Order of two Bloch levels at M in a simple cubic lattice with space group Pm3̄m

A particle in the infinite continuum has H = −∇² + V, with

V = −0.8 C₁ + 0.4 C₂
C₁ = cos 2x + cos 2y + cos 2z
C₂ = cos 2x cos y + cos 2x cos z + cyclic

Lengths are in units of a/2π and energies of (2πħ/a)²/2m, for a cube of side a. Reciprocal vectors G = (h, j, l) have integer entries, and |G|² = h² + j² + l².

At Bloch vector k = (1/2, 1/2, 0), sector A is even under (x, y, z) → (−y, −x, z), and odd under (−x, y, z) and (−x, y, −z). Sector B is even under (x, −y, z) and (x, y, −z), and odd under (−x, y, z). Bound their lowest levels, E_A and E_B, and Δ = E_B − E_A. “+ cyclic” adds the two images, under x → y → z → x, of all the terms before it in its sum.

Bounds are rounded outwards (lower ones down, upper ones up), and each term in a sum's upper bound is rounded up. Percentages and bounds on Δ come from the printed numbers.

Term by term, V ≥ v = −(0.8×3 + 0.4×6) = −4.8.

Sector A has symmetrized waves of kinetic energy 0.5, 1.5, 2.5, …, of which nine are needed.

function | kinetic energy t | mean square
f₁ = sin(x/2) sin(y/2) | 0.5 | 1/4
f₂ = sin(3x/2) sin(y/2) + sin(x/2) sin(3y/2) | 2.5 | 1/2
f₃ = sin(3x/2) sin(y/2) cos z + sin(x/2) sin(3y/2) cos z | 3.5 | 1/4
f₄ = sin(3x/2) sin(3y/2) | 4.5 | 1/4
f₅ = sin(x/2) sin(y/2) cos 2z | 4.5 | 1/8
f₆ = sin(5x/2) sin(y/2) + sin(x/2) sin(5y/2) | 6.5 | 1/2
f₇ = sin(3x/2) sin(y/2) cos 2z + sin(x/2) sin(3y/2) cos 2z | 6.5 | 1/4
f₈ = sin(5x/2) sin(y/2) cos z + sin(x/2) sin(5y/2) cos z | 7.5 | 1/4
f₉ = sin(5x/2) sin(3y/2) + sin(3x/2) sin(5y/2) | 8.5 | 1/2

C₁f₁ = −(1/2) f₂ + f₅ + (1/2) f₆
C₂f₁ = (1/4) f₂ − (1/2) f₃ − (1/2) f₄ − f₅ − (1/4) f₆ + (1/2) f₇ + (1/2) f₈ + (1/4) f₉
Vf₁ = 0.5 f₂ − 0.2 f₃ − 0.2 f₄ − 1.2 f₅ − 0.5 f₆ + 0.2 f₇ + 0.2 f₈ + 0.1 f₉

So f₁ has energy θ = 0.5, and squared couplings (after normalization) w₂ = 0.5²×2 = 0.5, w₃ = 0.2² = 0.04, w₄ = 0.2² = 0.04, w₅ = 1.2²/2 = 0.72, w₆ = 0.5²×2 = 0.5, w₇ = 0.2² = 0.04, w₈ = 0.2² = 0.04 and w₉ = 0.1²×2 = 0.02. W = V − v is nonnegative with mean 4.8 in f₁, so Cauchy–Schwarz gives W ≥ |Wf₁⟩⟨Wf₁|/⟨f₁, Wf₁⟩ (Aronszajn). This rank-one term lifts the lowest level of −∇² + v from −4.3 to at least E, for any E between that and the next level, −3.3, at which Σ w/(t + v − E) ≤ 4.8²/(E + 4.3) − 4.8. At E = −3.31 the left side is 0.5/1.01 + 0.04/2.01 + 0.76/3.01 + 0.54/5.01 + 0.04/6.01 + 0.02/7.01 ≤ 0.496 + 0.020 + 0.253 + 0.108 + 0.007 + 0.003 = 0.887 and the right is at least 18.472, so E_A ≥ −3.31. V averages −0.2 in f₂, so f₁ + u f₂ has energy (0.5 + 2 u + 4.6 u²)/(1 + 2 u²), and u = −0.24 gives E_A ≤ 0.26.

Sector B starts at t = 0.5, 1.5, 2.5, …, of which 14 are needed.

function | t | mean square
g₁ = sin(x/2) cos(y/2) | 0.5 | 1/4
g₂ = sin(3x/2) cos(y/2) | 2.5 | 1/4
g₃ = sin(x/2) cos(3y/2) | 2.5 | 1/4
g₄ = sin(3x/2) cos(y/2) cos z | 3.5 | 1/8
g₅ = sin(x/2) cos(3y/2) cos z | 3.5 | 1/8
g₆ = sin(x/2) cos(y/2) cos 2z | 4.5 | 1/8
g₇ = sin(5x/2) cos(y/2) | 6.5 | 1/4
g₈ = sin(3x/2) cos(y/2) cos 2z | 6.5 | 1/8
g₉ = sin(x/2) cos(5y/2) | 6.5 | 1/4
g₁₀ = sin(x/2) cos(3y/2) cos 2z | 6.5 | 1/8
g₁₁ = sin(5x/2) cos(y/2) cos z | 7.5 | 1/8
g₁₂ = sin(x/2) cos(5y/2) cos z | 7.5 | 1/8
g₁₃ = sin(5x/2) cos(3y/2) | 8.5 | 1/4
g₁₄ = sin(3x/2) cos(5y/2) | 8.5 | 1/4

C₁g₁ = −(1/2) g₂ + (1/2) g₃ + g₆ + (1/2) g₇ + (1/2) g₉
C₂g₁ = −(1/4) g₂ − (1/4) g₃ − (1/2) g₄ + (1/2) g₅ + (1/4) g₇ + (1/2) g₈ − (1/4) g₉ + (1/2) g₁₀ + (1/2) g₁₁ + (1/2) g₁₂ + (1/4) g₁₃ + (1/4) g₁₄
Vg₁ = 0.3 g₂ − 0.5 g₃ − 0.2 g₄ + 0.2 g₅ − 0.8 g₆ − 0.3 g₇ + 0.2 g₈ − 0.5 g₉ + 0.2 g₁₀ + 0.2 g₁₁ + 0.2 g₁₂ + 0.1 g₁₃ + 0.1 g₁₄

Here θ = 0.5, and w₂ = 0.3² = 0.09, w₃ = 0.5² = 0.25, w₄ = 0.2²/2 = 0.02, w₅ = 0.2²/2 = 0.02, w₆ = 0.8²/2 = 0.32, w₇ = 0.3² = 0.09, w₈ = 0.2²/2 = 0.02, w₉ = 0.5² = 0.25, w₁₀ = 0.2²/2 = 0.02, w₁₁ = 0.2²/2 = 0.02, w₁₂ = 0.2²/2 = 0.02, w₁₃ = 0.1² = 0.01 and w₁₄ = 0.1² = 0.01. Now W has mean 4.8, and E = −3.31 lies between −4.3 and −3.3. The sum is 0.34/1.01 + 0.04/2.01 + 0.32/3.01 + 0.38/5.01 + 0.04/6.01 + 0.02/7.01 ≤ 0.337 + 0.020 + 0.107 + 0.076 + 0.007 + 0.003 = 0.550, against 4.8²/0.99 − 4.8 ≥ 18.472, so E_B ≥ −3.31. V averages 0 in g₃, so g₁ + u g₃ has energy (0.5 − u + 2.5 u²)/(1 + u²), and u = 0.24 gives E_B ≤ 0.39.

So far −3.57 ≤ Δ ≤ 3.7, which leaves the order open. Now let P project on a sector's n functions of least kinetic energy, listed above or not. Ritz's upper bound ignores the rest. Schur's lower bound keeps the couplings to them, but lowers V to −4.8 among them. Aronszajn's lowers W = V + 4.8 ≥ 0 to WP(PWP)⁻¹PW, and also bounds the second level, which Temple's inequality needs.

sector | n | Ritz (upper) | Schur | Aronszajn | Temple | (upper − best lower)/splitting | time
A | 1 | 0.50 | −3.31 | −3.31 | no bound | 1008% | 4 ms
A | 3 | 0.25 | −1.67 | −1.47 | no bound | 455% | 5 ms
A | 7 | 0.00 | −0.54 | −0.46 | −4.38 | 122% | 4 ms
A | 16 | −0.210 | −0.237 | −0.235 | −0.570 | 6.6% | 6 ms
A | 38 | −0.22836 | −0.22886 | −0.22883 | −0.24275 | 0.12% | 9 ms
A | 85 | −0.22876937 | −0.22877038 | −0.22877036 | −0.22882821 | 0.00026% | 20 ms
B | 1 | 0.50 | −3.31 | −3.31 | no bound | 1008% | 4 ms
B | 4 | 0.34 | −1.47 | −1.38 | no bound | 455% | 5 ms
B | 9 | 0.24 | −0.06 | −0.03 | −0.84 | 71% | 5 ms
B | 21 | 0.156 | 0.145 | 0.145 | 0.049 | 2.9% | 7 ms
B | 52 | 0.14959 | 0.14926 | 0.14927 | 0.14235 | 0.085% | 13 ms
B | 119 | 0.14933317 | 0.14933275 | 0.14933275 | 0.14931371 | 0.00011% | 40 ms

Hence 0.37810212 ≤ Δ ≤ 0.37810353, and A is lower. Among all the levels at this k (uncertified), E_A is band 1 and E_B is shared by bands 2 and 3.

First-order perturbation theory gives Δ = 0, missing the splitting. Second order gives 0.5 − 0.5/2 − 0.04/3 − 0.76/4 − 0.54/6 − 0.04/7 − 0.02/8 ≈ −0.0515 for A, which is provably too high, by about 47% of |Δ|. For B it gives 0.5 − 0.34/2 − 0.04/3 − 0.32/4 − 0.38/6 − 0.04/7 − 0.02/8 ≈ 0.1651, which is provably too high, by about 4.2% of |Δ|.

Against E_B ≈ 0.1493, at n = 9 the Ritz value, 0.2392, is 0.0899 too high and the Schur bound, −0.0504, is 0.1997 too low. The omitted part of the state has mean kinetic energy 7.0 and mean potential −0.6 (uncertified), where the bound assumes −4.8. Giving every omitted function the least of their kinetic energies, 6.5, makes the Schur bound −0.1090, which multiplies its error by 1.3.